Ground state of 5 logarithmic charges on the half-line x > −6 beside 2 fixed charges

5 classical unit charges move on the half-line x > −6, with the pair energy −ln|x − x′|. Each also has the energy U(x) = x − 3 ln|x + 6| − 5 ln|x|, from a uniform field, a charge 3 fixed at −6 and a charge 5 fixed at 0. Find the lowest energy E₀, and how many charges lie on each side of 0.

Bounds, including the cost of any other n, are rounded outwards (lower ones down, upper ones up). Gaps come from the printed bounds.

With the order fixed, and the number n of charges left of 0, every term is convex, so the energy lies above its tangent plane and a stationary point is that sector's minimum. Following Stieltjes, let y = Π(x − x_i). The force on x_i from the other mobile charges is y″/(2y′), and must equal U′ = 1 − 3/(x + 6) − 5/x. So (x² + 6x)y″ + (−2x² + 4x + 60)y′ vanishes at all 5 zeros of y, and is a multiple of y. The leading power fixes the factor as −10x + λ, with λ still free.

Moving −10xy to the left leaves a tridiagonal eigenvalue problem for λ:
1 ↦ 10x
x ↦ 8x² + 4x + 60
x² ↦ 6x³ + 10x² + 132x
x³ ↦ 4x⁴ + 18x³ + 216x²
x⁴ ↦ 2x⁵ + 28x⁴ + 312x³
x⁵ ↦ 40x⁵ + 420x⁴
The leading minors of λ minus this matrix, by the three-term recursion, are
λ
λ² − 4λ − 600
λ³ − 14λ² − 1616λ + 6000
λ⁴ − 32λ³ − 2660λ² + 40272λ + 669600
λ⁵ − 60λ⁴ − 3012λ³ + 132224λ² + 1558752λ − 26236800
λ⁶ − 100λ⁵ − 1452λ⁴ + 279584λ³ − 1495808λ² − 122415360λ + 487008000

The last has 6 real roots. Each gives a y with a different n, as isolating its zeros in interval arithmetic shows, so every sector is covered. Σx and E use the unrounded zeros.
λ | Σx | zeros | n | E, at least
−46.585 | 43.292 | 3.215, 5.374, 7.958, 11.187, 15.559 | 0 | −63.3528
−21.085 | 30.542 | −4.737, 4.075, 6.754, 10.026, 14.425 | 1 | −71.3939
3.925 | 18.038 | −5.057, −4.024, 5.27, 8.689, 13.16 | 2 | −75.3859
28.883 | 5.559 | −5.234, −4.452, −3.392, 6.977, 11.659 | 3 | −75.537531
54.282 | −7.141 | −5.353, −4.71, −3.887, −2.842, 9.651 | 4 | −71.8665
80.58 | −20.29 | −5.441, −4.893, −4.206, −3.374, −2.377 | 5 | −64.2015
Each sector attains its E, so −75.537531 ≤ E₀ ≤ −75.537530, with n = 3. Any other n costs at least 0.15 more. For n = 3, y ≈ x⁵ − 5.559x⁴ − 106.2x³ + 96.37x² + 3096x + 6431.

Cluster bounds, for comparison. Averaging over all subsets of m charges, E is 20/(m(m − 1)) times the mean energy of a subset in the weaker field tU, with t = (m − 1)/4. The same equation gives a subset's minimum. The last column is the gap per pair, relative to the unit coupling.
m | t | best positions | minimum | factor | lower bound | gap
2 | 1/4 | −4.718, 9.514 | −8.454303 | 10 | −84.544 | 90%
3 | 1/2 | −5.121, −3.586, 9.608 | −23.43022 | 10/3 | −78.101 | 26%
4 | 3/4 | −5.084, −3.869, 6.527, 11.89 | −46.33122 | 5/3 | −77.219 | 17%